The C–Ge midpoint density in H₂CGe from density matrices under an energy cap

H₂CGe is planar (yz), with C–Ge in that order along the twofold axis z. It has C–H = 1.10 Å, C–Ge = 1.80 Å and ∠HCGe = 123°. Ĥ is the Coulomb Hamiltonian of 6 electrons (34 more are frozen) in 8 orbitals: 4b₂² 11a₁² 4b₁² of Hartree–Fock (RHF) in cc-pVDZ, and the 5 virtual combinations closest to the STO-3G space. Its rounded integrals define a finite-basis problem, not the continuum one. Energies are in mEh, with totals counted from E(RHF) = −2114.296 Eh. The Fock levels are 4b₂ −558 (51% on C), 11a₁ −371 (72% on Ge), 4b₁ −298 (56% on C), 5b₂ 105 (96% on Ge), 5b₁ 194 (56% on Ge), 12a₁ 485 (51% on Ge), 13a₁ 665 (47% on C) and 6b₂ 674 (50% on H). Percentages are uncertified weights of orbitals on sets of like atoms and, below, of vectors in excitations i → a of the RHF determinant (only the largest are listed).

ψ is the lowest of 326 ¹A₁ states (in C₂v), and A is the C–Ge midpoint density, the density of all electrons halfway between those nuclei (in a₀⁻³). Operators are projected on these states. Enclose ⟨A⟩ in ψ by semidefinite programs over the 337 elements of the one- and two-electron density matrices, given the electron number N, the spin S and an upper bound U on the energy. Bounds are rounded outwards. Widths are taken from the printed bounds; other table entries, intermediate steps and diagnostics use unrounded values.

The one-electron matrix of A has the rounded eigenvalues 0 (×7), 0.02332, and the frozen electrons add 0.12034. Filling the unrounded ones from either end with 3 pairs gives A₋ = 0.1203 ≤ A ≤ A₊ = 0.167. Every state has ⟨O†O⟩ ≥ 0 for O ~ aa (D), a†a† (Q) and a†a (G), and ⟨O†O + OO†⟩ ≥ 0 for aaa (T1) and a†aa (T2). For O ~ a†a that keep its spin and spatial symmetry, the eigenstate ψ also obeys 7 Brillouin equations ⟨[Ĥ, O]⟩ = 0 (B) and, being the lowest, stability, ⟨[O†, [Ĥ, O]]⟩ ≥ 0 (St). So ⟨A⟩ lies between the extremes of A over all density matrices that pass these tests and have ⟨Ĥ⟩ ≤ U; no gap is needed. With U = −58.11, from full CI, verified dual solutions give these intervals, whose widths are in units of 0.00106, the distance from RHF's 0.16006 to the uncertified true 0.15900:
conditions | largest block | seconds | energy ≥ | ⟨A⟩ | width
D and occupations ≤ 2 | 15 | 0.36 | −884 | [0.1203, 0.1670] | 44
DQ | 15 | 0.53 | −280 | [0.1310, 0.1660] | 33
DQG | 22 | 1.2 | −64.7 | [0.1559, 0.1613] | 5.1
DQG + B | 22 | 1.2 | −64.7 | [0.1571, 0.1597] | 2.5
DQG + T1 + T2 | 144 | 31 | −58.35 | [0.15848, 0.15948] | 0.94
DQG + T1 + T2 + B | 144 | 28 | −58.35 | [0.15877, 0.15917] | 0.38

B removes 52% of the DQG width. It cannot raise the energy bound, since the relaxed set is closed under orbital rotations. T1 and T2 take the distance from that bound to U from 6.59 to 0.24, for which a square-root law predicts a width of 0.0054×√(0.24/6.59) ≈ 0.0010; it is 0.001. Keeping occupations between 0 and 2, DQG + B gives [0.1543, 0.1601] without D, [0.1568, 0.1598] without Q and [0.1323, 0.1615] without G.

On states of this N and S, with the squares O†O sorted by O's spin, the DQG certificates read, with rounded multipliers, A − 0.1559 ⪰ 0.000232(U − Ĥ) + squares, whose mean in ψ includes 49% from singlet G, 16% from triplet D and 15% from singlet D; and 0.1613 − A ⪰ 0.000173(U − Ĥ) + squares, whose mean in ψ includes 45% from singlet G, 26% from triplet G and 16% from triplet D. DQG's extreme one-electron density matrices (uncertified) differ most in:
element | of A | at the minimum | in ψ | at the maximum
11a₁–12a₁ | 0.00782 | −0.156 | −0.033 | 0.094
4b₁–5b₁ | 0 | 0.053 | 0.022 | −0.019
11a₁–13a₁ | 0.00274 | −0.025 | 0.010 | 0.042
11a₁ | 0.01986 | 1.918 | 1.968 | 1.972
The minimum has |⟨[Ĥ, O]⟩| = 150 for the rotation of 11a₁ into 12a₁, and a violated doublet T2 condition, led by a†(5b₁) a(4b₁) a(5b₁). The maximum has |⟨[Ĥ, O]⟩| = 160 for the rotation of 11a₁ into 12a₁, and a violated doublet T2 condition, led by a†(5b₁) a(4b₁) a(5b₁).

Looser caps give these intervals, beside the extremes over genuine states under the same cap:
cap U | all ¹A₁ states (uncertified) | DQG | DQG + B | DQG + B + St
none | – | [0.1203, 0.1670] | [0.1203, 0.1670] | [0.1203, 0.1670]
0 (RHF) | [0.1495, 0.1650] | [0.1482, 0.1652] | [0.1505, 0.1608] | [0.1505, 0.1608]
−55.5 (CISD) | [0.1573, 0.1606] | [0.1553, 0.1617] | [0.1568, 0.1598] | [0.1568, 0.1598]
−58.11 (full CI) | [0.15892, 0.15908] | [0.1559, 0.1613] | [0.1571, 0.1597] | [0.1571, 0.1597]

Under the RHF cap, DQG + B gives a narrower interval than perfect knowledge of which density matrices belong to states would. The RHF value, 0.160056, is first excluded by DQG + B, and DQG + T1 + T2 + B proves that correlation in this space lowers ⟨A⟩ by 0.00088 to 0.00129 a₀⁻³.